An electron in a tetragonal nanocrystal with 16 facets

In nm, the crystal is cut out by x ≤ 3, x + y ≤ 4 and x + 2z ≤ 4, with their images under all sign changes and the exchange of x and y. Bound the lowest eigenvalue λ of the continuum −∇² with hard walls, and the confinement energy 38.1λ/m meV for an effective mass of m = 0.13 electron masses.

Bounds are rounded outwards (lower ones down, upper ones up). Gaps, percentages and energies in meV come from the printed bounds.

facet | copies | corners | area | distance from (0, 0, 0) | copies×area/distance
x = 3 | 4 | (3, −1, −1/2), (3, 1, −1/2), (3, 1, 1/2), (3, −1, 1/2) | 2 | 3 | 8/3
x + y = 4 | 4 | (3, 1, −1/2), (2, 2, −1), (1, 3, −1/2), (1, 3, 1/2), (2, 2, 1), (3, 1, 1/2) | 3√2 | 2√2 | 6
x + 2z = 4 | 8 | (2, −2, 1), (3, −1, 1/2), (3, 1, 1/2), (2, 2, 1), (0, 0, 2) | 7√5/2 | 4√5/5 | 35

The volume is 8 + 16 + 112/3 = 184/3, and a ball of that volume has a lower level (Faber–Krahn), so λ ≥ 1.649. A trial state that is constant on scaled copies of the surface gives λ ≤ π²Σ(area/distance)/(3×volume) ≈ π²×43.667/(3×61.333), at most 2.343.

The section at height z or −z has the area S = 28 for 0 ≤ z ≤ 1/2, 32 − 16z² for 1/2 ≤ z ≤ 1 and 64 − 64z + 16z² for 1 ≤ z ≤ 2. By Faber–Krahn in the plane it costs at least V = (2.4048255…)²π/S, so the lowest level of −f″ + Vf is a lower bound. With each slab's least V, integrate −f″ + Vf = 1.53f downwards from f(2) = 0:

down to z | largest S | V ≥ | −f′/f
1.9 | 0.1600 | 113 | 13.5
1.8 | 0.6400 | 28.3 | 7.12
1.7 | 1.440 | 12.6 | 4.85
1.6 | 2.560 | 7.09 | 3.66
1.5 | 4.000 | 4.54 | 2.90
1.4 | 5.760 | 3.15 | 2.38
1.3 | 7.840 | 2.31 | 1.98
1.2 | 10.24 | 1.77 | 1.68
1.1 | 12.96 | 1.40 | 1.42
1 | 16.00 | 1.13 | 1.21
0.9 | 19.04 | 0.954 | 1.03
0.8 | 21.76 | 0.834 | 0.870
0.7 | 24.16 | 0.752 | 0.728
0.6 | 26.24 | 0.692 | 0.600
0.5 | 28.00 | 0.648 | 0.483
0.4 | 28.00 | 0.648 | 0.376
0.3 | 28.00 | 0.648 | 0.277
0.2 | 28.00 | 0.648 | 0.184
0.1 | 28.00 | 0.648 | 0.093
0 | 28.00 | 0.648 | 0.0049

With no node and f still growing at the middle, λ ≥ 1.53. Among states even under x → −x, y → −y and z → −z, Liu's Crouzeix–Raviart bound (11497 faces) puts the first two levels above 1.90 and 4.55. Given the second, Lehmann–Goerisch turns each Ritz upper bound into a lower one, here with polynomials on 95 tetrahedra:

degree | functions | lower | upper | gap/upper | time
2 | 124 | 1.993 | 2.045 | 2.5% | 30 ms
3 | 419 | 2.0139 | 2.0156 | 0.084% | 60 ms
4 | 996 | 2.01456 | 2.01486 | 0.015% | 0.1 s
6 | 3376 | 2.014696 | 2.014739 | 0.0021% | 0.6 s

With 2.014696 ≤ λ ≤ 2.014739, the energy is 590.460 to 590.474 meV, of which Faber–Krahn proves 82% and the slices 76%. The lowest level that is odd under x → −x lies in [3.44231, 3.44300], by the same method, so it is 418.38 to 418.61 meV higher. The lowest level that is odd under z → −z lies in [5.3186, 5.3215], by the same method, so it is 968.28 to 969.15 meV higher.